Lowest level of a nonomino with repulsive walls

A B C ·
· D E ·
F G H I

In the union of these 9 unit squares, a particle has the energy ∫|∇ψ|² + ∮αψ², so that ∂ψ/∂n + αψ = 0 on the boundary. Here α = 1 on every wall. Bound the lowest eigenvalue λ, in the continuum. How does λ respond to a change of one wall?

Bounds are rounded outwards (lower ones down, upper ones up). Gaps come from the printed bounds.

A constant ψ gives λ ≤ (1×16)/9 = 16/9. Along a straight run of squares, the energy per unit probability is at least the lowest level of an interval with the same length and end coefficients.

direction | runs | length | α at the ends | level ≥
along x | ABC | 3 | 1, 1 | 0.434
along x | DE | 2 | 1, 1 | 0.740
along x | FGHI | 4 | 1, 1 | 0.289
along y | A, F, I | 1 | 1, 1 | 1.707
along y | BDG, CEH | 3 | 1, 1 | 0.434

No square's two runs are cheaper than G's, so slicing gives λ ≥ 0.723.

From above, try a piecewise bilinear ψ with these corner values:

 4  8 10  7  ·
 3 11 18 12  ·
 3 11 18 11  3
 4  8 10  8  4

Summed over A to I, ∫|∇ψ|² = (238 + 328 + 384 + 294 + 256 + 238 + 328 + 328 + 238)/6 = 1316/3 and ∫ψ² = (1636 + 5128 + 5160 + 7716 + 7960 + 1636 + 5128 + 5128 + 1636)/36 = 10282/9. The integral of ψ² is 2924/3 where α = 1. So λ ≤ 120/97 ≤ 1.238.

Hersch's method gives each shared edge its own number p, and adds p∫ψ² over that edge to the energy on one side and −p∫ψ² on the other, which changes nothing in total. Each square then separates into intervals with these Robin coefficients at their ends (α at walls), and λ is at least the lowest square's level. The table gives each interval's two coefficients and its ground state, with rounded constants and coordinates measured within the square, and adds up the exact levels, each rounded down.

square | x ends: ground state | y ends: ground state | level ≥
A | (1, −0.808): sinh(0.762x + 1.0) | (1, 1): cos(1.31y − 0.65) | −0.581 + 1.707 = 1.126
B | (0.808, 0.023): cos(0.812x − 0.78) | (−0.201, 1): cos(0.685y + 0.29) | 0.658 + 0.469 = 1.127
C | (−0.023, 1): cos(0.843x + 0.027) | (−0.237, 1): sin(0.646(1−y) + 0.57) | 0.710 + 0.416 = 1.126
D | (1, 0.012): cos(0.869x − 0.86) | (0.183, 0.201): cos(0.610y − 0.29) | 0.755 + 0.371 = 1.126
E | (−0.012, 1): cos(0.851x + 0.014) | (0.18, 0.237): cos(0.634y − 0.28) | 0.724 + 0.402 = 1.126
F | (1, −0.808): sinh(0.762x + 1.0) | (1, 1): cos(1.31y − 0.65) | −0.581 + 1.707 = 1.126
G | (0.808, 0.002): cos(0.796x − 0.79) | (1, −0.183): cos(0.703y − 0.96) | 0.633 + 0.494 = 1.127
H | (−0.002, 0.808): cos(0.793x + 0.0025) | (1, −0.18): cos(0.706y − 0.96) | 0.628 + 0.498 = 1.126
I | (−0.808, 1): sinh(0.762(1−x) + 1.0) | (1, 1): cos(1.31y − 0.65) | −0.581 + 1.707 = 1.126

Hence λ ≥ 1.126, set by A, C, D, E, F, H and I. Subdividing tightens this. Each row below uses the optimal p on its grid for the lower bound, and Rayleigh–Ritz with piecewise biquadratic functions for the upper one. Graded parts grow as 1:3:5:… from both ends.

parts per side | numbers p | functions | lower | upper | gap/upper | time
1 | 10 | 53 | 1.127 | 1.140 | 1.1% | 9 ms
2 equal | 56 | 177 | 1.1328 | 1.1383 | 0.48% | 20 ms
4 graded | 256 | 641 | 1.1360 | 1.1376 | 0.14% | 40 ms
8 graded | 1088 | 2433 | 1.13699 | 1.13739 | 0.035% | 0.1 s
16 graded | 4480 | 9473 | 1.13726 | 1.13737 | 0.0097% | 0.5 s

With a single wall changed, the same two methods give these enclosures of λ, for seven of the ten walls.

wall | α | lower | upper
left of F | 1 → 0 | 1.108 | 1.110
top of I | 1 → 0 | 1.080 | 1.081
top of F | 1 → 0 | 1.080 | 1.081
left of A | 1 → 0 | 1.109 | 1.110
left of D | 1 → 0 | 0.9889 | 0.9897
top of ABC | 1 → 0 | 0.8087 | 0.8089
bottom of A | 1 → 0 | 1.081 | 1.082